A Delsarte–Yudin test of a cyclic code of length 60 and dimension 10 over GF(2) as a ground state of 1/r² on S⁵⁹

N = 1024 classical particles lie on the unit sphere in ℝ⁶⁰, and r is the chord between two. The energy E sums 1/r² over all 523776 pairs, and E₀ is its minimum. The candidate is the sequences of length 60 over GF(2) that obey the linear recurrence with characteristic polynomial z¹⁰ + z⁹ + z³ + z² + 1, with each symbol replaced by ±1 and the whole vector normalized.

Bounds are rounded outwards (lower ones down, upper ones up). Unlike other decimals, differences from a bound (also as percentages) use its printed value.

Words that differ in w places have the inner product 1 − (1/30)w. The code is linear, and listing it gives each word's partners as 18 at w = 20, 120 at w = 24, 180 at w = 28, 384 at w = 30, 195 at w = 32, 90 at w = 36, 36 at w = 40.

With t = x·y = 1 − r²/2, a pair has f(t) = 1/(2 − 2t). The zonal polynomials of S⁵⁹ are P₁ = t, P₂ = (60t² − 1)/59, P₃ = (62t³ − 3t)/59, P₄ = (3968t⁴ − 372t² + 3)/3599, … Decimals are calculated from unrounded values, and then rounded.
t | partners n | f | P₂ | P₃ | P₄
−1/3 | 36 | 3/8 | 17/177 | −35/1593 | 863/291519
−1/5 | 90 | 5/12 | 7/295 | 13/7375 | −3457/2249375
−1/15 | 195 | 15/32 | −11/885 | 613/199125 | 0.00039596
0 | 384 | 1/2 | −1/59 | 0 | 3/3599
1/15 | 180 | 15/28 | −11/885 | −613/199125 | 0.00039596
1/5 | 120 | 5/8 | 7/295 | −13/7375 | −3457/2249375
1/3 | 18 | 3/4 | 17/177 | 35/1593 | 863/291519
So E/N = ½ Σ n f = 116331/448. The candidate's structure factors S_k = 1 + Σ n P_k are S₁ = 0, S₂ = 0, S₃ = 7936/13275, S₄ = 1.3057, so it's a 2-design. Any configuration's S_k are sums of squares, and for h = Σ c_k P_k,
2E/N = 1024c₀ − h(1) + Σ n (f − h) + Σ_(k≥1) c_k S_k.
A bound needs h ≤ f and c₁, c₂, … ≥ 0.

In an ideal 3-design, the 1023 partners would have Σt = −1, Σt² = 241/15, Σt³ = −1. Gauss quadrature puts them at the roots of 14445t² + 885t − 226, that is at −0.1594, 0.0981, with weights 393.71, 629.29. Let h touch f nearby. The divided differences of f at −1/6, −1/6, 1/10, 1/10 are
order 0: 3/7, 3/7, 5/9, 5/9
order 1: 18/49, 10/21, 50/81
order 2: 20/49, 100/189
order 3: 200/441
Newton's products expand as
t + 1/6 = 1/6 + P₁
(t + 1/6)² = 2/45 + (1/3) P₁ + (59/60) P₂
(t + 1/6)²(t − 1/10) = 1/900 + (239/5580) P₁ + (413/1800) P₂ + (59/62) P₃
So h = 2018/3969 + (64328/123039) P₁ + (2006/3969) P₂ + (5900/13671) P₃. The slack f − h = (200/441)(t + 1/6)²(t − 1/10)²/(1 − t) is nonnegative on [−1, 1). Hence E₀/N ≥ (1024c₀ − h(1))/2 = (1024 × 2018/3969 − 124/63)/2, and
259.337 ≤ E₀/N ≤ 259.668.

These bounds differ by 0.331, which is 58% of the 0.569 saved over random positions. Of the slack, 9.7% comes from t = −1/3, 0.5% from t = −1/5, 3.5% from t = −1/15, 7.3% from t = 0, 0.8% from t = 1/15, 13.9% from t = 1/5, 25.2% from t = 1/3 and 39.1% from S₃.

Lower degrees give 255.5 (degree 1, contacts at −0.001) and 257.5 (degree 2, contacts at −1, 0.015).